Three bosons in a box with a barrier, in one dimension

Three bosons (ħ = m = 1) move in the continuum between hard walls at x = ±5, in the potential v(x) = 0.5χ[0.75, 1.25], where χ is 1 on its interval and 0 elsewhere. They have the softened dipolar repulsion w(r) = 0.5/(r² + 1)^(3/2). E is the lowest level, and E′ the second level.

Bounds, including those on one-particle levels and Onsager's cost, are rounded outwards (lower ones down, upper ones up). Tabulated gaps come from the printed numbers.

The lowest one-particle levels are:
orbital | free wavenumber | energy to first order in v | certified at least
1 | (1/10)π | 0.049 + 0.045 | 0.083
2 | (1/5)π | 0.197 + 0.017 | 0.215
3 | (3/10)π | 0.444 + 0.018 | 0.461
4 | (2/5)π | 0.790 + 0.044 | 0.834
Dropping w gives E ≥ 3 × 0.083 = 0.249.

Onsager: w is positive definite, so the three particles with countercharges 0.6, 0.7 and 0.6 at −2.5, −0.25 and 2.5 have energy ≥ 0, self-terms included. In place of their repulsion, v gains 0.6w(|x + 2.5|) + 0.7w(|x + 0.25|) + 0.6w(|x − 2.5|), at a cost of ½(3 + 0.6² + 0.7² + 0.6²)w(0) + 0.42w(2.25) + 0.42w(2.75) + 0.36w(5) ≤ 1.077. The new levels give E ≥ 3 × 0.321 − 1.077 = −0.114, worse than dropping w.

A preliminary trial state gives E ≤ 0.55. Bazley's inequality w ≥ P[P(w + c)⁻¹P]⁻¹P − c holds for any projection P and shift c > 0. If P keeps the orbital products with energy under the cutoff 0.55 + 3c, all others stay at or above 0.55, and a finite matrix gives the bound. Projected singly, the pairs in the orbitals (1,1,1), even or odd under exchange, would trade means for harmonic means:
pair | number | ⟨w⟩ | 1/⟨1/(w + 0.1)⟩ − 0.1
(1,1) even | 3 | 0.140 | 0.070
First order is about 0.249 + 3 × 0.140 ≈ 0.669. The cutoff 0.85 keeps six states and gives 0.470. The best trial state's main configurations in the first eight orbitals have these uncertified weights.
orbitals | energy | in that matrix's lowest state | in the best trial state
(1,1,1) | 3 × 0.083 = 0.249 | 0.8280 | 0.7243
(1,1,2) | 2 × 0.083 + 0.215 = 0.381 | 0.0843 | 0.1186
(1,2,2) | 0.083 + 2 × 0.215 = 0.513 | 0.0558 | 0.0859
(1,1,3) | 2 × 0.083 + 0.461 = 0.627 | 0.0309 | 0.0527
(1,3,3) | 0.083 + 2 × 0.461 = 1.005 | left out | 0.0058
(2,2,3) | 2 × 0.215 + 0.461 = 0.891 | left out | 0.0028
(1,4,4) | 0.083 + 2 × 0.834 = 1.751 | left out | 0.0013
all others | – | 0.0010 | 0.0086

Rayleigh–Ritz gives upper bounds, and gaps are relative to w's effect, 0.293.
c | cutoff | states | lower | upper | gap | time
0.1 | 0.85 | 6 | 0.470 | 0.560 | 31% | 40 ms
0.3 | 1.45 | 15 | 0.521 | 0.551 | 10% | 30 ms
1 | 3.55 | 57 | 0.5399 | 0.5434 | 1.2% | 40 ms
2 | 6.55 | 139 | 0.54212 | 0.54256 | 0.15% | 50 ms
5 | 15.55 | 506 | 0.542427 | 0.542449 | 0.0075% | 0.17 s
10 | 30.55 | 1387 | 0.5424375 | 0.5424450 | 0.0026% | 1.3 s
At the fixed cutoff 15.55, c = 0.25 gives 0.542264, c = 2.5 gives 0.542413, c = 5 gives 0.542427 and c = 5.5 gives only the omitted states' 15.55 − 3 × 5.5 = −0.95. Altogether 0.5424375 ≤ E ≤ 0.5424450. Even without w, the enclosures of the orbital energies would leave a gap of 6.8×10⁻⁶.

The same method encloses the other states.
state | bound without w | main orbitals and weight | lower | upper | minus E
second level | 0.381 | (1,1,2), 65% | 0.7517429 | 0.7517501 | [0.2092979, 0.2093126]
third level | 0.513 | (1,2,2), 54% | 0.8799819 | 0.8799857 | [0.3375369, 0.3375482]

Other repulsions give:
w | E | E′ − E
0.05/(r² + 1)^(3/2) | [0.29041, 0.29043] | [0.13613, 0.13617]
0.125/(r² + 1)^(3/2) | [0.34422, 0.34424] | [0.14583, 0.14587]
0.25/(r² + 1)^(3/2) | [0.42062, 0.42065] | [0.16762, 0.16768]
0.75/(r² + 1)^(3/2) | [0.64035, 0.64039] | [0.24167, 0.24176]